Three lower bounds compared for a particle on the 3-sphere

(a) A particle on the unit 3-sphere has H = −∇² + V with V = −2 cos θ + 4 cos³θ (ħ²/2m = 1), where θ is the angle from a pole. E₀ is its lowest energy. Bound E₀ by a solvable potential, by a factorization and by Temple's inequality.
(b) As in (a), with V = −4 cos θ + 4 cos³θ.

Bounds are rounded outwards (lower ones down, upper ones up). Gaps, percentages and ratios of misses come from the rounded numbers as printed.

(a) The ground state has no node, so work among functions of θ alone. Here ∇²ψ = ψ″ + 2ψ′ cot θ, with weight sin²θ. With c = cos θ ∈ [−1, 1], V = 4c³ − 2c.

Without V, level n is n(n + 2). Since
  V + 2 = 4c³ − 2c + 2 = (c + 1)[4(c − 1/2)² + 1] ≥ 0
min–max gives E₀ ≥ −2.

For real W(θ), integrating ‖ψ′ + Wψ‖² by parts gives H = A†A + U, with A = d/dθ + W and U = V + div W − W², where div W = W′ + 2W cot θ. As A†A ≥ 0, E₀ ≥ inf U, and a number lies under U if the difference can be written with no negative term. With W = (bc² + a) sin θ, U = b²c⁶ + (2ab − b²)c⁴ + (5b + 4)c³ + (a² − 2ab)c² + (3a − 2b − 2)c − a², and inf U is largest near a = 0.132 and b = −0.797. For W = (2/15 − 4c²/5) sin θ,
  div W = 2c − 4c³ and W² = −16c⁶/25 + 64c⁴/75 − 52c²/225 + 4/225
  U = 16c⁶/25 − 64c⁴/75 + 52c²/225 − 4/225
  U + 40/729 = 16c⁶/25 − 64c⁴/75 + 52c²/225 + 676/18225 = (c² − 13/18)²(16c²/25 + 16/225) ≥ 0
so E₀ ≥ −40/729 > −0.055.

Let E₁ be the next level in this sector. Without V, level n is n(n + 2). Since
  V + 2 = 4c³ − 2c + 2 = (c + 1)[4(c − 1/2)² + 1] ≥ 0
min–max gives E₁ ≥ 3 − 2 = 1. If E₁ ≥ ρ, then (H − E₀)(H − ρ) ≥ 0, so a state of mean energy η < ρ and variance σ² gives Temple's bounds η − σ²/(ρ − η) ≤ E₀ ≤ η.

For ψ = 1, Hψ = 4c³ − 2c. Averaging over the normalized measure, ⟨cⁿ⁺²⟩/⟨cⁿ⟩ = (n + 1)/(n + 4) and odd moments vanish, so ⟨c²⟩ = 1/4, ⟨c⁴⟩ = 1/8 and ⟨c⁶⟩ = 5/64. Then
  (ψ, Hψ) = ⟨4c³ − 2c⟩ = 0
  ‖Hψ‖² = ⟨16c⁶ − 16c⁴ + 4c²⟩ = 5/4 − 2 + 1 = 1/4
so η = 0 and σ² = 1/4. Thus E₀ ≥ −(1/4)/(1) = −1/4 = −0.25.

So −0.055 ≤ E₀ ≤ 0.000, a gap of 2.8% of the zero-point energy (1.98). Numerically (uncertified) E₀ ≈ −0.0167. On the same scale the lower bounds −2.000, −0.055 and −0.250 miss it by 100%, 1.9% and 12%, and the upper by 0.84%. Here the factorization comes 0.2333/0.0383 ≈ 6.1 times closer than Temple's inequality.

(b) With c = cos θ ∈ [−1, 1], V = 4c³ − 4c.

Without V, level n is n(n + 2). Since
  V + 8/5 = 4c³ − 4c + 8/5 = (c − 3/5)²(4c + 22/5) + (2/5)(c − 1/5)² ≥ 0
min–max gives E₀ ≥ −8/5.

With W = (kc² + bc + a) sin θ, U = k²c⁶ + 2bkc⁵ + (2ak + b² − k²)c⁴ + (2ab − 2bk + 5k + 4)c³ + (a² − 2ak − b² + 4b)c² + (−2ab + 3a − 2k − 4)c − a² − b, and inf U is largest near a = 0.691, b = −0.129 and k = −0.690. For W = (−7c²/10 − 2c/15 + 7/10) sin θ,
  div W = −7c³/2 − 8c²/15 + 7c/2 + 2/15 and W² = −49c⁶/100 − 14c⁵/75 + 1307c⁴/900 + 28c³/75 − 1307c²/900 − 14c/75 + 49/100
  U = 49c⁶/100 + 14c⁵/75 − 1307c⁴/900 + 19c³/150 + 827c²/900 − 47c/150 − 107/300
  U + 2/5 = (c + 1)(1 − c)[(c − 1/6)²[(1 − c)(49c/100 + 21/25) + 23/1200] + (841/43200 − 31c/1800)] ≥ 0
so E₀ ≥ −2/5 = −0.4.

Without V, level n is n(n + 2). Since
  V + 8/5 = 4c³ − 4c + 8/5 = (c − 3/5)²(4c + 22/5) + (2/5)(c − 1/5)² ≥ 0
min–max gives E₁ ≥ 3 − 8/5 = 7/5.

For ψ = 1 + c/2, Hψ = 2c⁴ + 4c³ − 2c² − 5c/2. Averaging over the normalized measure, ⟨cⁿ⁺²⟩/⟨cⁿ⟩ = (n + 1)/(n + 4) and odd moments vanish, so ⟨c²⟩ = 1/4, ⟨c⁴⟩ = 1/8, ⟨c⁶⟩ = 5/64 and ⟨c⁸⟩ = 7/128. Then
  ‖ψ‖² = ⟨c²/4 + c + 1⟩ = 1/16 + 1 = 17/16
  (ψ, Hψ) = ⟨c⁵ + 4c⁴ + 3c³ − 13c²/4 − 5c/2⟩ = 1/2 − 13/16 = −5/16
  ‖Hψ‖² = ⟨4c⁸ + 16c⁷ + 8c⁶ − 26c⁵ − 16c⁴ + 10c³ + 25c²/4⟩ = 7/32 + 5/8 − 2 + 25/16 = 13/32
so η = (−5/16)/(17/16) = −5/17 and σ² = (13/32)/(17/16) − (5/17)² = 171/578. Thus E₀ ≥ −5/17 − (171/578)/(7/5 + 5/17) = −15/32 > −0.469.

So −0.400 ≤ E₀ ≤ −0.294, a gap of 8.7% of the zero-point energy (1.22). Numerically (uncertified) E₀ ≈ −0.3208. On the same scale the lower bounds −1.600, −0.400 and −0.469 miss it by 105%, 6.5% and 12%, and the upper by 2.2%. Here the factorization comes 0.1482/0.0792 ≈ 1.9 times closer than Temple's inequality.